Magnetization steps of spins 1 on an elongated square pyramid

All 9 sites have spin s = 1. H = Σ J Sᵢ·Sⱼ over 16 bonds:
J = 2 on 5–6, 5–8, 6–7, 7–8
J = 1 on 1–2, 1–4, 1–5, 1–9, 2–3, 2–6, 2–9, 3–4, 3–7, 3–9, 4–8, 4–9
Bound the lowest energy E(S) of each total spin. With M the total Sᶻ, which M are provably the ground state's in H − hM?

Bounds on E(S) are rounded outwards (lower ones down, upper ones up), and the largest ε is rounded up. Gaps, steps and percentages come from the printed numbers.

The polarized state has E(9) = 12×1 + 4×2 = 20. A magnon Σ uᵢS⁻ᵢ lowers this by ε if εuᵢ = Σⱼ J sⱼ(uᵢ − uⱼ). Here Σⱼ J sⱼ is 4 on {1,2,3,4,9} and 5 on {5,6,7,8}, which leads to ε(ε² − 7ε + 9)(ε² − 9ε + 19)²(ε² − 15ε + 53) = 0. The largest ε is the top root of ε² − 15ε + 53, just under 9.3028. With each spin split into 2s spins 1/2, magnons are bosons whose hard cores and SᶻSᶻ repulsion (J > 0) only raise the energy, so E(9 − k) ≥ 20 − 9.3028k, and ε is the saturation field.

For S = 7, split H − 8M into solvable pieces, whose minima add up to a lower bound. S(A) sums the spins on the sites A, and a ⊗ b → c gives the sizes of two spins and of their sum. M′ is a piece's own M:
  S₁·S₂ − 2M′ is least at 1 ⊗ 1 → 1: −1 − 2×1 = −3; likewise S₁·S₄, S₂·S₃ and S₃·S₄
  S₁·S₅ − 2M′ is least at 1 ⊗ 1 → 1: −1 − 2×1 = −3; likewise S₂·S₆, S₃·S₇ and S₄·S₈
  S₁·S₉ − 2M′ is least at 1 ⊗ 1 → 1: −1 − 2×1 = −3; likewise S₂·S₉, S₃·S₉ and S₄·S₉
  2 S(5,7)·S(6,8) − 6M′ is least at 2 ⊗ 2 → 2: 2×(−3) − 6×2 = −18
The pieces' fields total 4×2 = 8 on 1, 2, 3, 4, 9; 6 + 2 = 8 on 5, 6, 7, 8. The sum is −4×3 − 4×3 − 4×3 − 18 = −54, so at M = S, E(S) ≥ −54 + 8S.

A moment bound minimizes ⟨H⟩ requiring only ⟨O†O⟩ ≥ 0 for spin polynomials O of a given degree (at degree 3, scalars and vectors on connected sites), and that S² acts as S(S+1) in the moments used. From degree 2 it also uses two facts about a sector's lowest state: ⟨[H, Sᵢ·Sⱼ×Sₖ]⟩ = 0, and ⟨[O, [H, O]]⟩ ≥ 0 for O = Σ c Sᵢ·Sⱼ. At S = 7 the sizes are 9 (<0.1 s), 125 (0.1 s) and 706 (0.8 s) moments. Certified bounds on E(S), with the pieces retuned for each S:
S | multiplets | magnons ≥ | pieces ≥ | degree 1 ≥ | degree 2 ≥ | degree 3 ≥ | trial ≤
8 | 8 | 10.697 | 10.000 | −2.615 | 10.627 | 10.697 | 10.698
7 | 36 | 1.394 | 2.000 | −9.677 | 2.881 | 3.048 | 3.054
6 | 111 | −7.909 | −4.500 | −15.776 | −3.607 | −3.395 | −3.372
5 | 258 | −17.212 | −10.500 | −20.934 | −9.045 | −8.839 | −8.803
4 | 468 | −26.514 | −15.500 | −25.165 | −13.507 | −13.323 | −13.282
3 | 672 | −35.817 | −19.500 | −28.475 | −17.024 | −16.862 | −16.820
2 | 750 | −45.120 | −22.700 | −30.866 | −19.610 | −19.464 | −19.423
1 | 603 | −54.423 | −24.667 | −32.334 | −21.251 | −21.117 | −21.092
0 | 232 | −63.726 | −25.000 | −32.746 | −21.836 | −21.747 | −21.739

Relative to the spectrum's width, about 20 + 21.739 = 41.739, the worst gaps to the trial energies are 101% for magnons (at S = 0), 8.6% for pieces (at S = 1), 32% for degree 1 (at S = 8), 0.58% for degree 2 (at S = 5) and 0.10% for degree 3 (at S = 3).

M = S is lowest wherever its trial energy − hS is below the lower bound − hS′ of every other spin S′. That proves these steps below saturation:
  M = 0 between h = 0 and −21.117 + 21.739 = 0.622
  M = 1 between h = −21.092 + 21.747 = 0.655 and −19.464 + 21.092 = 1.628
  M = 2 between h = −19.423 + 21.117 = 1.694 and −16.862 + 19.423 = 2.561
  M = 3 between h = −16.82 + 19.464 = 2.644 and −13.323 + 16.82 = 3.497
  M = 4 between h = −13.282 + 16.862 = 3.58 and −8.839 + 13.282 = 4.443
  M = 5 between h = −8.803 + 13.323 = 4.52 and −3.395 + 8.803 = 5.408
  M = 6 between h = −3.372 + 8.839 = 5.467 and 3.048 + 3.372 = 6.42
  M = 7 between h = 3.054 + 3.395 = 6.449 and 10.697 − 3.054 = 7.643
  M = 8 between h = 10.698 − 3.048 = 7.65 and 20 − 10.698 = 9.302
The widest of these, at 8/9 of the full M, spans 18% of the saturation field.